Bounds on the magnetization curve of the spin-1 Heisenberg antiferromagnet on the bilayer square lattice, J = (2/3, 1)

Spins 1 sit on the infinite bilayer square lattice. Its 2D cell has two sites (A1, A2), and A1(1,0) is A1 shifted by (1,0) cells. Each cell's five bonds form two symmetry classes:
class 1, J₁ = 2/3: A1–A1(1,0), A1–A1(0,1), A2–A2(1,0), A2–A2(0,1) (in a layer, making separate nets)
class 2, J₂ = 1: A1–A2 (rungs, making dimers)
H = Σ J Sᵢ·Sⱼ − h Σ Sᶻᵢ counts each bond once, with ħ = 1. Bound the ground-state energy per site e at every h ≥ 0, and the field h* at which all spins become polarized.

Decimal bounds and ranges are rounded outwards (lower ends down, upper ends up). Gaps and the trial energy's size come from the rounded bounds.

Let c₁, c₂ be the mean of ⟨S·S⟩ over each class, and m that of ⟨Sᶻ⟩. Then e = (4/3)c₁ + (1/2)c₂ − hm. A piece with total spin T has Tᶻ ≤ T, so any rising line under its levels, plotted against T, is an operator inequality in Tᶻ. Averaged over the piece's symmetry copies, it holds for these means in any state. S₁, S₂, … are a piece's spins as listed, and a sum of spins shares its letter with its quantum number.

The bond A1–A1(1,0) has levels −2, −1, 1 at T = 0, 1, 2, so c₁ ≥ max[−2, 2m − 2, 4m − 3].
The bond A1–A2 likewise gives c₂ ≥ max[−2, 2m − 2, 4m − 3].
(a) On the square {A1, A1(1,1), A1(1,0), A1(0,1)} (opposite corners first), K = S₁+S₂, L = S₃+S₄ and T = K+L give K·L = (1/2)T(T+1) − (1/2)L(L+1) − (1/2)K(K+1). Its lowest level for each T is −6, −5, −3, 0, 4 at T = 0, 1, 2, 3, 4, and Tᶻ averages to 4m. So
  4c₁ ≥ max[−6, 4m − 6, 8m − 7, 12m − 9, 16m − 12].
(b) On the five-arm star {A1, A2, A1(1,0), A1(−1,0), A1(0,1), A1(0,−1)}, K = S₂+…+S₆ and T = S₁+K give S₁·K = (1/2)T(T+1) − (1/2)K(K+1) − 1. Its lowest level for each T is −2, −3, −4, −5, −6, −1, 5 at T = 0, 1, 2, 3, 4, 5, 6, and Tᶻ averages to 6m. So
  4c₁ + c₂ ≥ max[−6, 30m − 26, 36m − 31].
(c) The square {A1, A2(1,0), A2, A1(1,0)} (opposite corners first) has the levels of (a), and Tᶻ averages to 4m. So
  2c₁ + 2c₂ ≥ max[−6, 4m − 6, 8m − 7, 12m − 9, 16m − 12].

Minimizing e under these, with c₁ ≤ 1, c₂ ≤ 1 and |m| ≤ 1, gives a broken line:
h | optimal c₁, c₂ | optimal m | e ≥
0 to 4/9 | −1, −2 | 0 | −7/3
4/9 to 8/9 | −7/6, −4/3 | 1/4 | −20/9 − (1/4)h
8/9 to 11/3 | −6/5, −6/5 | 11/40 | −11/5 − (11/40)h
11/3 to 11/2 | −3/4, −3/4 | 1/2 | −11/8 − (1/2)h
11/2 to 22/3 | 0, 0 | 3/4 | −(3/4)h
above 22/3 | 1, 1 | 1 | 11/6 − h
As e is concave in h, and its slope is at least −1, only the corners need proof, each by a positive combination of the inequalities. For example:
  h = 0: e = (1/6)c₂ + (1/3)(4c₁ + c₂) ≥ −1/3 − 2 = −7/3
  h = 11/3: e = (5/6)(c₁ − 2m) + (1/2)(c₁ + c₂ − 4m) ≥ −35/24 − 7/4 = −77/24
  h = 22/3: e = (4/3)(c₁ − 4m) + (1/2)(c₂ − 4m) ≥ −4 − 3/2 = −11/2

Trial states give upper bounds. In the cone state the spins have azimuth 0° at A1, 180° at A2, advancing by 180° and 180° per cell along the axes, and one polar angle θ. So e ≤ −(11/6) sin²θ + (11/6) cos²θ − h cos θ, which is least at cos θ = (3/22)h, up to 1.
State 1 has all spins up: c₁ = 1, c₂ = 1 and m = 1, so e ≤ 11/6 − h.

The pieces are added one at a time below. Gaps are relative to 1.833, the size of the trial energy at h = 0. The last column is what the inequalities allow once e is at most the trial energy, before that is rounded.
h | e ≥ from bonds | with (a) | with (b) | with (c) | e ≤ | gap | m over its saturated value
0 | −3.667 | −3.000 | −2.334 | −2.334 | −1.833 (cone) | 27% | ≤ 0.38
2 | −3.667 | −3.000 | −2.834 | −2.750 | −2.106 (cone) | 35% | ≤ 0.58
4 | −3.834 | −3.500 | −3.500 | −3.375 | −2.924 (cone) | 25% | 0.16 to 0.78
6 | −4.834 | −4.500 | −4.500 | −4.500 | −4.287 (cone) | 12% | 0.46 to 0.91

Above h = 22/3 the lower bound equals the polarized state's energy, so h* ≤ 22/3 < 7.334. The cone is lower than that state up to h = 22/3. So h* = 22/3 exactly.